Pairing of 6 active neutrons in the orbits above ⁵⁶Ni: quasi-spin bounds

Above a frozen core, the model keeps three levels (p3/2, f5/2, p1/2) at ε = 0, 0.8, 1.1 MeV, with room for Ω = 2, 3, 1 time-reversed pairs. All 6 neutrons are paired (seniority 0). With p_j pairs in level j, and S₊ = Σ S_j₊ creating a pair in any state,
H = 1.6 p₂ + 2.2 p₃ − G S₊S₋, G = 0.1 MeV.
Bound the lowest energy E in this sector.

Bounds are rounded outwards (lower ones down, upper ones up), and the terms that go into them to the safe side. Gaps come from the printed numbers, unless stated otherwise.

The levels are quasi-spins 1, 3/2, 1/2, with S_j₊S_j₋ = p_j(Ω_j − p_j + 1). The Fermi sea p = (2, 1, 0) gives E ≤ 1.6 − 0.1·(2·1 + 1·3) = 1.1. The total quasi-spin is ≤ 3, so its Casimir gives S₊S₋ ≤ 3·4 = 12 and E ≥ 1.6 − 0.1·12 = 0.4. The state φ that attains 12 fills each level to 1/2, and has energy (1/2)·7 − 1.2 ≤ 2.3000.

Schur complement. The state φ draws 3 of 6 places without replacement, so its energy variance is (3·3/5)·[12.52/6 − (7/6)²] ≤ 1.306. Orthogonal to φ the quasi-spin is ≤ 2, so S₊S₋ ≤ 2·3 and H ≥ 1.6 − 0.1·6 = 1. The lower root of (2.3 − E)(1 − E) = 1.306 gives E ≥ 0.3352.

Pair vibrations (RPA). Close the lowest level, with two pairs and energy 0. Let b = S_j₋/√Ω_j above and S_j₊/√Ω_j below. Then b†b is at most the number of excitations and [b, b†] ≤ 1, so Bogoliubov's sum of squares for true bosons, if stable, still bounds H from below. The modes solve
2/z + 3/(1.6 − z) + 1/(2.2 − z) = 1/0.1.
At z = 1.19069 the left side is at most 1.67970 + 7.32941 + 0.99078 < 1/0.1, so this chemical potential is stable, and the root below that is ≤ 0.27733. Its shift from the closed level gives the zero-point energy, and the extra pair counts at the chemical potential, so E ≥ 0 + 1.19069 − (0.27733 − 0) ≥ 0.9133.

Two-level pieces. Write H as a sum of two pieces, each with one step of the spectrum and a share of G, so that E is at least the sum of their minima. With q pairs above level k, a piece is tridiagonal in q, for two quasi-spins that Perron–Frobenius makes maximal.
k | piece | quasi-spins | q | lowest ≥
1 | 1.6 q − 0.099 S₊S₋ | 1, 2 | 1 to 3 | 0.92474
2 | 0.6 q − 0.001 S₊S₋ | 5/2, 1/2 | 0 to 1 | −0.00902
Piece 1 has diagonal (1.006, 2.408, 4.206) and off-diagonal −0.099·(√12, √12). Shifted by −0.92474, its pivots are 0.0813, 0.0359, 0.0057 > 0.
Piece 2 has diagonal (−0.009, 0.591) and off-diagonal −0.001·(3). Shifted by 0.00902, its pivots are 2.00×10⁻⁵, 0.15 > 0.
Summing both, E ≥ 0.9157.

Barta. No off-diagonal element of H is positive, so E is at least the least local energy Hψ/ψ of any ψ > 0. With the amplitude Π x_j^p_j on each placement of the 3 pairs, Hψ/ψ = Σ 2ε_j p_j − G[3 + (Σ p_j/x_j)(Σ (Ω_j − p_j) x_j)]. For x = 1, 0.227, 0.102, the five lowest of the 6 fillings p and the highest are
(2, 1, 0): 1.6 − 0.1·(3 + 6.40529·0.556) ≥ 0.9438
(0, 2, 1): 5.4 − 0.1·(3 + 18.6145·2.227) ≥ 0.9545
(2, 0, 1): 2.2 − 0.1·(3 + 11.80393·0.681) ≥ 1.0961
(1, 1, 1): 3.8 − 0.1·(3 + 15.20921·1.454) ≥ 1.2885
(1, 2, 0): 3.2 − 0.1·(3 + 9.81058·1.329) ≥ 1.5961
(0, 3, 0): 4.8 − 0.1·(3 + 13.21586·2.102) ≥ 1.7220
So E ≥ 0.9438.

The projected BCS state (S₁₊ + 0.15 S₂₊ + 0.06 S₃₊)³|0⟩/3! has a squared norm of about 0.0746, the t³ coefficient of (1 + t)² (1 + 0.0225 t)³ (1 + 0.0036 t). It has ⟨p⟩ ≈ 1.95, 0.993, 0.0548 and, from unrounded values, Σ 2ε_j⟨p_j⟩ ≤ 1.709143 and ⟨S₊S₋⟩ ≥ 7.149445, so E ≤ 1.709143 − 0.1·7.149445 ≤ 0.99420. Barta's least and greatest local energies Hψ/ψ for a converged ψ > 0 (6 components, 10 ms) give 0.99210 ≤ E ≤ 0.99211, with ⟨p⟩ ≈ 1.95, 0.990, 0.0549. That upper bound is a gain of 0.10789 MeV on the sea, of which this projected state misses 1.9%.

The column G = 0.1 gives the gap from each lower bound above to 0.99211, as a share of that gain. The other two use their own gains, and retuned, unrounded bounds.
method | G = 0.025 | G = 0.1 | G = 0.4 | time
Casimir | 2467% | 549% | 97% | <1 ms
Schur | 8545% | 609% | 28% | <1 ms
bosons | 29% | 73% | 59% | 20 ms
two-level pieces | 338% | 71% | 8.9% | 10 ms
Barta | 124% | 45% | 7.1% | 20 ms